4-state Potts model on the diamond lattice, with J₁ and J₃

The infinite diamond lattice has sites (0,0,0), (1,1,1), repeated with periods (2,2,0), (2,0,2) and (0,2,2), with metric R² = x² + y² + z². Each site has one of 4 colours s, and H = Σ J δ(sᵢ, sⱼ), counting each pair once, with couplings labelled by symmetry class.

class | R² | example | pairs per site
1 | 3 | (0,0,0) to (1,1,1) | 2
3 | 11 | (0,0,0) to (−3,1,1) | 6

Bound the ground-state energy per site, E₀, for (J₁, J₃) = (−4, 1) and (3, −2).

With spatial averages P = ⟨δ(sᵢ, sⱼ)⟩, the energy per site is E = 2J₁P₁ + 6J₃P₃. An inequality that holds in every state of a small cluster can be averaged over all the cluster's symmetry images. That makes it a linear constraint on these moments in any configuration, periodic or not. Below, a, b, c, … are the values on a cluster's sites, in order, and brackets give the classes of their pairs. Each step adds a constraint that the last optimum violates, and minimizes E again. The steps were picked from a wider search, with the final certificate known.

For (−4, 1), E = −8P₁ + 6P₃. Term by term, E ≥ −8 at the moments (P₁, P₃) = (1, 0).
On the tetrahedron a (0,0,0), b (2,2,0), c (3,−1,1), d (1,1,1) [ad, bd in class 1; ab, cd in a further class 2, with R² = 8; ac, bc in 3], weights 1, 1, 1, −1 give ⟨Σ N²⟩ = 4 − 4P₁ + 4P₃ ≥ 1+1, or L₁ = 1 − 2P₁ + 2P₃ ≥ 0. Here N is the total weight of the sites of one colour, and 4 integers with a given sum have the least Σ N² when as equal as possible. It was −1 at the last optimum; now linear programming gives E ≥ −5 at (1, 1/2).
On the tetrahedron a (2,2,0), b (1,1,1), c (0,0,0), d (−1,1,−1) [ab, bc, cd in 1; da in 3], one of a = b, b = c, c = d, d ≠ a must fail. Their failure rates obey 3(1 − P₁) + (P₃) ≥ 1, or L₂ = 2 − 3P₁ + P₃ ≥ 0. It was −1/2; now E ≥ −9/2 at (3/4, 1/4).
The certificate is E + 9/2 = (5/2)L₁ + L₂, in which no term is negative. From above, a search of periodic cells suggests colour 1 where x + y − z ≡ 0, 1 mod 8; otherwise colour 2 (4-site cell). Per cell 6 of 8 and 6 of 24 pairs are alike, which matches the optimum, so E₀ = −9/2.
Relative to the ordering energy (a uniformly random configuration’s energy minus this one’s), −1/2 + 9/2 = 4, the gap went 88%, 13%, 0, and dropping one constraint reopens it to 21% (L₁) or 13% (L₂). For general couplings the multipliers are (J₁ + 9J₃)/2 on L₁ and −J₁ − 3J₃ on L₂. Varying J₃ alone, the proof holds for 4/9 ≤ J₃ ≤ 4/3. Below 4/9 the structure is beaten by colour 1 everywhere, with moments (1, 1). Above 4/3 it is beaten by colour 1 at (0,0,0), (1,1,1); colour 2 at (0,4,0), (1,5,1); colour 3 at (0,2,2), (1,3,3); otherwise colour 4, with periods (2,0,2), (2,4,−2), (−2,4,2) (8-site cell), with moments (1/2, 0).

For (3, −2), E = 6P₁ − 12P₃. With L₁ and L₂, E ≥ −12 at (0, 1).
On the tetrahedron a (0,0,0), b (3,1,−1), c (2,−2,0), d (1,1,1) [da in 1; ab, bc, cd in 3], one of a = b, b = c, c = d, d ≠ a must fail. Their failure rates obey 3(1 − P₃) + (P₁) ≥ 1, or L₃ = 2 + P₁ − 3P₃ ≥ 0. It was −1; now E ≥ −8 at (0, 2/3).
On the sites of L₁, weights 1, 1, −1, 1 give ⟨Σ N²⟩ = 4 + 4P₁ − 4P₃ ≥ 1+1, or L₄ = 1 + 2P₁ − 2P₃ ≥ 0. It was −1/3; now E ≥ −15/2 at (1/4, 3/4).
The certificate is E + 15/2 = 3L₃ + (3/2)L₄. Take colour 1 where x + y − z ≡ 0, 5 mod 8; otherwise colour 2 (4-site cell). Per cell 2 of 8 and 18 of 24 pairs are alike, which matches the optimum, so E₀ = −15/2.
Relative to the ordering energy, −3/2 + 15/2 = 6, the gap went 75%, 8.3%, 0, and dropping one constraint reopens it to 25% (L₃) or 8.3% (L₄). The simpler choice of colour 1 everywhere has moments (1, 1), so the certificate's nonzero term is L₄ = 1, and it lies (3/2)·1 = 3/2 above the lower bound.

The searches whose results were kept took under 0.01 s, with candidate clusters and inequalities already listed.